A one-dimensional mixture of two Bose gases and two Fermi gases with contact repulsion

Spinless particles fill an infinite line, with ħ = 1, total density 1 and pair potentials λc δ(x − x′). We bound the ground-state energy per particle, E, at λ = 0.05, 0.2, 0.5 and 5.

Species | Density | Mass | c with A | c with B | c with C | c with D
A (boson) | 0.1 | 1 | 6 | 4 | 0 | 0
B (boson) | 0.3 | 1 | 4 | 4 | 2 | 0
C (fermion) | 0.1 | 1 | 0 | 2 | – | 2
D (fermion) | 0.5 | 1 | 0 | 0 | 2 | –

Bounds on E and e(γ) are rounded outwards (lower ones down, upper ones up). Gaps come from the printed numbers.

A Lieb–Liniger gas of density n, inverse mass μ and coupling g has the energy density μn³e(γ)/2, with γ = g/(μn). Here e rises from γ at weak coupling to π²/3, and is enclosed from its integral equation, at the unrounded γ. The lowest state of any symmetry is bosonic, so this is a lower bound for any set of species that share μ and g. Split H into such pieces, where the μ's of those that hold a species add to at most its 1/mass, and the g's of those that hold a pair to at most its λc. The pieces' energies add to a lower bound. Like fermions never meet, so their coupling counts as ∞.

λ | Piece | n | μ | g | γ | e(γ) ≥ | Energy
0.05 | AB | 0.4 | 1 | 0.2 | 0.500 | 0.3659 | 0.01171
0.05 | CD | 0.6 | 0.012 | 0.1 | 13.9 | 2.526 | 0.00327
0.05 | C | 0.1 | 0.988 | ∞ | ∞ | 3.289 | 0.00162
0.05 | D | 0.5 | 0.988 | ∞ | ∞ | 3.289 | 0.20310
So E ≥ 0.2197. Unused coupling: AA 0.1, BC 0.1.
0.2 | AB | 0.4 | 1 | 0.8 | 2.00 | 1.0503 | 0.03361
0.2 | CD | 0.6 | 0.048 | 0.4 | 13.9 | 2.5264 | 0.01310
0.2 | C | 0.1 | 0.952 | ∞ | ∞ | 3.2898 | 0.00157
0.2 | D | 0.5 | 0.952 | ∞ | ∞ | 3.2898 | 0.19574
So E ≥ 0.2440. Unused coupling: AA 0.4, BC 0.4.
0.5 | AB | 0.4 | 1 | 2 | 5.00 | 1.768 | 0.0566
0.5 | CD | 0.6 | 0.12 | 1 | 13.9 | 2.526 | 0.0327
0.5 | C | 0.1 | 0.88 | ∞ | ∞ | 3.289 | 0.0014
0.5 | D | 0.5 | 0.88 | ∞ | ∞ | 3.289 | 0.1809
So E ≥ 0.271. Unused coupling: AA 1, BC 1.
5 | AB | 0.4 | 1 | 20 | 50.0 | 3.042 | 0.0973
5 | CD | 0.6 | 1 | 10 | 16.7 | 2.630 | 0.2840
So E ≥ 0.381. Unused coupling: AA 10, BC 10.

From above, a group of species shares one Lieb–Liniger wavefunction, with μ averaged over its particles and g over its pairs. Groups that overlap are independent, and add the mean field λc n n′ for each two of their species. Separate domains divide the line; n is then the density inside one, and its energy is weighted by its share.

λ | Group | Domain (share) | n | μ | g | γ | e(γ) ≤ | Energy
0.05 | AB | 1 (1) | 0.4 | 1 | 0.20625 | 0.516 | 0.3756 | 0.01202
0.05 | C | 1 (1) | 0.1 | 1 | ∞ | ∞ | 3.290 | 0.00165
0.05 | D | 1 (1) | 0.5 | 1 | ∞ | ∞ | 3.290 | 0.20563
Mean field adds 0.00800, so E ≤ 0.2273.
0.2 | AB | 1 (1) | 0.4 | 1 | 0.825 | 2.06 | 1.072 | 0.03430
0.2 | C | 1 (1) | 0.1 | 1 | ∞ | ∞ | 3.290 | 0.00165
0.2 | D | 1 (1) | 0.5 | 1 | ∞ | ∞ | 3.290 | 0.20563
Mean field adds 0.03200, so E ≤ 0.2736.
0.5 | AB | 1 (1) | 0.4 | 1 | 33/16 | 5.16 | 1.795 | 0.0574
0.5 | C | 1 (1) | 0.1 | 1 | ∞ | ∞ | 3.290 | 0.0016
0.5 | D | 1 (1) | 0.5 | 1 | ∞ | ∞ | 3.290 | 0.2056
Mean field adds 0.0800, so E ≤ 0.345.
5 | A | 1 (0.19) | 10/19 | 1 | 30 | 57.0 | 3.071 | 0.0425
5 | C | 1 (0.19) | 10/19 | 1 | ∞ | ∞ | 3.290 | 0.0456
5 | B | 2 (0.81) | 10/27 | 1 | 20 | 54.0 | 3.060 | 0.0630
5 | D | 2 (0.81) | 50/81 | 1 | ∞ | ∞ | 3.290 | 0.3134
So E ≤ 0.465.

Method | λ = 0.05 | λ = 0.2 | λ = 0.5 | λ = 5
E ≥, pieces of one species (0.03 s per λ) | 0.2142 | 0.2254 | 0.235 | 0.250
E ≥, pieces of up to two species (0.06 s) | 0.2197 | 0.2440 | 0.271 | 0.381
E ≥, pieces of up to three species (0.06 s) | 0.2197 | 0.2440 | 0.271 | 0.381
E ≥, pieces of up to four species (0.06 s) | 0.2197 | 0.2440 | 0.271 | 0.381
E ≤, all independent | 0.2283 | 0.2816 | 0.376 | 1.651
E ≤, one group | 1.6450 | 1.6450 | 1.645 | 1.645
E ≤, all apart | 0.5921 | 0.8198 | 1.045 | 1.533
E ≤, best grouping | 0.2273 | 0.2736 | 0.345 | 0.465
best gap/upper bound | 3.3% | 11% | 21% | 18%